Pairing of 6 active electrons in shells of a circular disc: quasi-spin bounds

Above two frozen levels, the model keeps four levels at ε = 0, 0.4, 1.5, 2.3 (in model units), with room for Ω = 2, 1, 2, 2 time-reversed pairs. All 6 electrons are paired (seniority 0). With p_j pairs in level j, and S₊ = Σ S_j₊ creating a pair in any state,
H = 0.8 p₂ + 3 p₃ + 4.6 p₄ − G S₊S₋, G = 0.15.
Bound the lowest energy E in this sector.

Bounds are rounded outwards (lower ones down, upper ones up), and the terms that go into them to the safe side. Gaps come from the printed numbers, unless stated otherwise.

The levels are quasi-spins 1, 1/2, 1, 1, with S_j₊S_j₋ = p_j(Ω_j − p_j + 1). The Fermi sea p = (2, 1, 0, 0) gives E ≤ 0.8 − 0.15·(2·1 + 1·1) = 0.35. The total quasi-spin is ≤ 7/2, so its Casimir gives S₊S₋ ≤ 3·5 = 15 and E ≥ 0.8 − 0.15·15 = −1.45. The state φ that attains 15 fills each level to 3/7, and has energy (3/7)·16 − 2.25 ≤ 4.6072.

Schur complement. The state φ draws 3 of 7 places without replacement, so its energy variance is (3·4/6)·[60.96/7 − (16/7)²] ≤ 6.96817. Orthogonal to φ the quasi-spin is ≤ 5/2, so S₊S₋ ≤ 2·4 and H ≥ 0.8 − 0.15·8 = −0.4. With φ's energy rounded down, the lower root of (4.60714 − E)(−0.4 − E) = 6.96817 gives E ≥ −1.5346.

Cauchy–Schwarz. With weights w = 0.486, 0.33, 0.113, 0.071 of sum 1, S₊S₋ ≤ Σ S_j₊S_j₋/w_j, so H ≥ Σ f_j(p_j) with convex f_j:
f₁ = −(0.15/0.486) p(3 − p), increments −0.6173, 0
f₂ = 0.8 p − (0.15/0.33) p(2 − p), increments 0.3455
f₃ = 3 p − (0.15/0.113) p(3 − p), increments 0.3451, 3.0000
f₄ = 4.6 p − (0.15/0.071) p(3 − p), increments 0.3746, 4.6000
The 3 smallest increments end at 0.3451 (next: 0.3455) and give p = (2, 0, 1, 0), so E ≥ −0.61729 + 0 + 0.34513 + 0 ≥ −0.2722.

Two-level pieces. Write H as a sum of three pieces, each with one step of the spectrum and a share of G, so that E is at least the sum of their minima. With q pairs above level k, a piece is tridiagonal in q, for two quasi-spins that Perron–Frobenius makes maximal.
k | piece | quasi-spins | q | lowest ≥
1 | 0.8 q − 0.00015 S₊S₋ | 1, 5/2 | 1 to 3 | 0.79894
2 | 2.2 q − 0.1497 S₊S₋ | 3/2, 2 | 0 to 3 | −0.63031
3 | 1.6 q − 0.00015 S₊S₋ | 5/2, 1 | 0 to 2 | −0.00136
Piece 1 has diagonal (0.79895, 1.5985, 2.39865) and off-diagonal −0.00015·(4, √18). Shifted by −0.79894, its pivots are 1.00×10⁻⁵, 0.764, 1.6 > 0.
Piece 2 has diagonal (−0.4491, 1.0024, 3.0527, 5.7018) and off-diagonal −0.1497·(√12, √24, √18). Shifted by 0.63031, its pivots are 0.181, 0.149, 0.0656, 0.18 > 0.
Piece 3 has diagonal (−0.00135, 1.5985, 3.19895) and off-diagonal −0.00015·(√18, 4). Shifted by 0.00136, its pivots are 1.00×10⁻⁵, 1.56, 3.2 > 0.
Summing all three, E ≥ 0.1672.

Pair vibrations (RPA). Close the lowest two levels, with three pairs and energy 0.8. Let b = S_j₋/√Ω_j above and S_j₊/√Ω_j below. Then b†b is at most the number of excitations and [b, b†] ≤ 1, so Bogoliubov's sum of squares for true bosons, if stable, still bounds H from below. The modes solve
2/z + 1/(z − 0.8) + 2/(3 − z) + 2/(4.6 − z) = 1/0.15.
At z = 1.10932 the left side is at most 1.80291 + 3.23290 + 1.05783 + 0.57296 < 1/0.15, so this chemical potential is stable, and the roots below that are ≤ 0.27159 and 1.10932. Their shifts from the closed levels give the zero-point energy, so E ≥ 0.8 − (0.27159 − 0) − (1.10932 − 0.8) ≥ 0.2190.

The projected BCS state (S₁₊ + 0.76 S₂₊ + 0.066 S₃₊ + 0.04 S₄₊)³|0⟩/3! has a squared norm of about 0.603, the t³ coefficient of (1 + t)² (1 + 0.5776 t) (1 + 0.004356 t)² (1 + 0.0016 t)². It has ⟨p⟩ ≈ 1.98, 0.980, 0.0314, 0.0116 and, from unrounded values, Σ 2ε_j⟨p_j⟩ ≤ 0.931498 and ⟨S₊S₋⟩ ≥ 4.576055, so E ≤ 0.931498 − 0.15·4.576055 ≤ 0.24509. Barta's least and greatest local energies Hψ/ψ for a converged ψ > 0 (13 components, 10 ms) give 0.24429 ≤ E ≤ 0.24430, with ⟨p⟩ ≈ 1.98, 0.979, 0.0320, 0.0121. That upper bound is a gain of 0.1057 on the sea, of which this projected state misses 0.75%.

The column G = 0.15 gives the gap from each lower bound above to 0.24430, as a share of that gain. The other two use their own gains, and retuned, unrounded bounds.
method | G = 0.0375 | G = 0.15 | G = 0.6 | time
Casimir | 8188% | 1603% | 160% | <1 ms
Schur | 22181% | 1683% | 76% | <1 ms
Cauchy–Schwarz | 2074% | 489% | 124% | 50 ms
two-level pieces | 55% | 73% | 17% | 50 ms
bosons | 2.9% | 24% | 83% | 40 ms